How many s, p, d, f and g electrons does the berkelium atom have?

The berkelium atom has 97 electrons and a fixed nucleus, with H = Σᵢ(−½∇ᵢ² − 97/rᵢ) + W (continuum, nonrelativistic, atomic units), where W sums 1/rᵢⱼ over 4656 pairs. Let n count the electrons with orbital angular momentum l. Bound ⟨n⟩ in an exact ground state, of energy E.

Bounds are rounded outwards (lower ones down, upper ones up). The gap and percentages come from the printed numbers.

The Hartree–Fock determinant [Rn] 5f¹⁰ 7s ⁶I gives E ≤ −29100. So for any number t, a lower bound L on H + tn gives, in the ground state, t⟨n⟩ ≥ L − E ≥ L + 29100. Smearing the 97 electrons to Gaussians of width s lowers their repulsion, and their difference from a screening charge (charges q shaped like exp(−r²/a²)) has a positive Coulomb energy. Dropping that square gives Onsager's inequality W ≥ Σᵢu(rᵢ) − D, with u(r) = maxₛ[Σq erf(r/√(a² + s²))/r − 1/(√(2π)s)] and D = ΣΣqq′/√(π(a² + a′²)). That leaves independent electrons, whose lowest levels we add up. At t = 0, (q, a) = (3.9, 0.022), (15.6, 0.082), (38.6, 0.25), (37, 0.84) gives D ≤ 11359.83 (the unrounded sum of self-energies near 276, 1184, 2378, 650 and cross terms near 809, 677, 194, 2582, 772, 1839). At a few radii, with one term for each Gaussian and the smeared electron's self-energy last, adding the terms as rounded:

r | best s | u(r) | screened charge 97 − ru
0.01 | 0.011 | 170 + 212 + 174 + 50 − 36 = 570 | 91.3
0.03 | 0.016 | 115 + 202 + 173 + 50 − 25 = 515 | 81.6
0.1 | 0.035 | 39.0 + 138.4 + 163.9 + 49.4 − 11.4 = 379.3 | 59.1
0.3 | 0.082 | 13.0 + 52.0 + 114.9 + 47.5 − 4.9 = 222.5 | 30.3
1 | 0.28 | 3.90 + 15.60 + 38.59 + 32.92 − 1.42 = 89.59 | 7.4
3 | 1.2 | 1.30 + 5.20 + 12.86 + 12.29 − 0.33 = 31.32 | 3.0
10 | 4.2 | 0.390 + 1.559 + 3.857 + 3.696 − 0.095 = 9.407 | 2.9

Lower bounds on the filled levels of −½∇² − 97/r + u are 1s² −4151.06, 2s² −732.20, 2p⁶ −711.54, 3s² −188.93, 3p⁶ −178.24, 3d¹⁰ −157.81, 4s² −49.26, 4p⁶ −44.15, 4d¹⁰ −34.47, 4f¹⁴ −20.92, 5s² −10.80, 5p⁶ −8.70, 5d¹⁰ −4.96, 6s² −1.61, 6p⁶ −1.13, 5f¹¹ −0.61, so E ≥ −18202.27 − 11359.83 ≥ −29563. That gap, 463 or 1.6% of the upper bound's size, gets divided by t, so t can't be small, while a large t distorts the atom.

The term tn shifts every level of one l by t, so t > 0 bounds the count from below and t < 0 from above. Each time the screening is refitted and the levels are refilled. An l that the determinant leaves empty is only lowered. The table has the best t of a round series, and, if that gives information, a smaller and a larger one.

l | t | L | count
s | 100 | −28840 | ≥ 2.6
s | 200 | −28252 | ≥ 4.2
s | 500 | −27052 | ≥ 4.0
s | −20 | −30100 | ≤ 50.0
s | −50 | −31368 | ≤ 45.4
s | −100 | −34047 | ≤ 49.5
p | 100 | −28013 | ≥ 10.8
p | 200 | −26835 | ≥ 11.3
p | 500 | −25029 | ≥ 8.1
p | −20 | −30453 | ≤ 67.7
p | −50 | −32126 | ≤ 60.6
p | −100 | −35568 | ≤ 64.7
d | 20 | −29108 | ≥ −0.4 (no information)
d | 50 | −28577 | ≥ 10.4
d | 100 | −28077 | ≥ 10.2
d | −20 | −30539 | ≤ 72.0
d | −50 | −32332 | ≤ 64.7
d | −100 | −35953 | ≤ 68.6
f | 20 | −29271 | ≥ −8.6 (no information)
f | 50 | −29096 | ≥ 0.08
f | 100 | −29097 | ≥ 0.03
f | −20 | −30381 | ≤ 64.1
f | −50 | −31924 | ≤ 56.5
f | −100 | −35151 | ≤ 60.6
g | −15 | −29849 | ≤ 50.0
g | −30 | −30389 | ≤ 43.0
g | −70 | −32293 | ≤ 45.7

With the p levels raised by 200, (q, a) = (3.8, 0.023), (16, 0.084), (35.6, 0.27), (37.7, 0.93) gives D ≤ 10039.15 and, per electron, the lower bounds 1s² −4187.74, 2s² −760.71, 2p⁶ −541.13, 3s² −210.97, 3d¹⁰ −181.48, 4s² −63.27, 4d¹⁰ −49.03, 4f¹⁴ −36.39, 5s² −18.23, 5d¹⁰ −11.87, 5f¹⁴ −6.54, 6s² −4.36, 6d¹⁰ −2.16, 7s² −1.49, 6f⁹ −0.95, so H + tn ≥ −16795.29 − 10039.15 ≥ −26835. Compared with t = 0, the filling has 3 more in 5f, 10 more in 6d, 9 more in 6f and 2 more in 7s, with 6 fewer in 3p, 6 fewer in 4p, 6 fewer in 5p and 6 fewer in 6p. Hence the p count is ≥ (−26835 + 29100)/200 ≥ 11.3.

With the d levels lowered by 50, (q, a) = (4.7, 0.025), (19.7, 0.095), (34.9, 0.31), (33, 1.7) gives D ≤ 9142.49 and, per electron, the lower bounds 1s² −4188.37, 2s² −767.37, 2p⁶ −746.57, 3d¹⁰ −242.34, 3s² −223.06, 3p⁶ −212.48, 4d¹⁰ −113.06, 4s² −77.34, 5d¹⁰ −73.89, 4p⁶ −72.35, 6d¹⁰ −59.29, 7d¹⁰ −53.23, 8d¹⁰ −51.27, 9d¹⁰ −50.73, 4f −50.69, so H + tn ≥ −23189.47 − 9142.49 ≥ −32332. Compared with t = 0, the filling has 10 more in 6d, 10 more in 7d, 10 more in 8d and 10 more in 9d, with 13 fewer in 4f, 2 fewer in 5s, 6 fewer in 5p, 11 fewer in 5f, 2 fewer in 6s and 6 fewer in 6p. Hence the d count is ≤ (−32332 + 29100)/(−50) ≤ 64.7.

With the g levels lowered by 30, (q, a) = (4.8, 0.025), (18.3, 0.096), (43.1, 0.3), (28, 1.6) gives D ≤ 10317.16 and, per electron, the lower bounds 1s² −4170.36, 2s² −748.88, 2p⁶ −728.36, 3s² −203.01, 3p⁶ −192.45, 3d¹⁰ −172.49, 4s² −61.10, 4p⁶ −56.04, 4d¹⁰ −46.50, 5g¹⁸ −34.00, 4f¹⁴ −33.11, 6g¹⁸ −30.45, 7g −30.29, so H + tn ≥ −20071.63 − 10317.16 ≥ −30389. Compared with t = 0, the filling has 18 more in 5g, 18 more in 6g and 1 more in 7g, with 2 fewer in 5s, 6 fewer in 5p, 10 fewer in 5d, 11 fewer in 5f, 2 fewer in 6s and 6 fewer in 6p. Hence the g count is ≤ (−30389 + 29100)/(−30) ≤ 43.0.

Taking the best rows, and that each count lies between 0 and 97:

l | determinant | certified
s | 2 + 2 + 2 + 2 + 2 + 2 + 1 | 4.2 to 45.4
p | 6 + 6 + 6 + 6 + 6 | 11.3 to 60.6
d | 10 + 10 + 10 | 10.4 to 64.7
f | 14 + 10 | 0.08 to 56.5
g | 0 | 0.0 to 43.0

The lower bounds account for 25.98 of the 97 electrons, or 27%. The table shows a positive mean count for s, p, d and f, and leaves that open for g.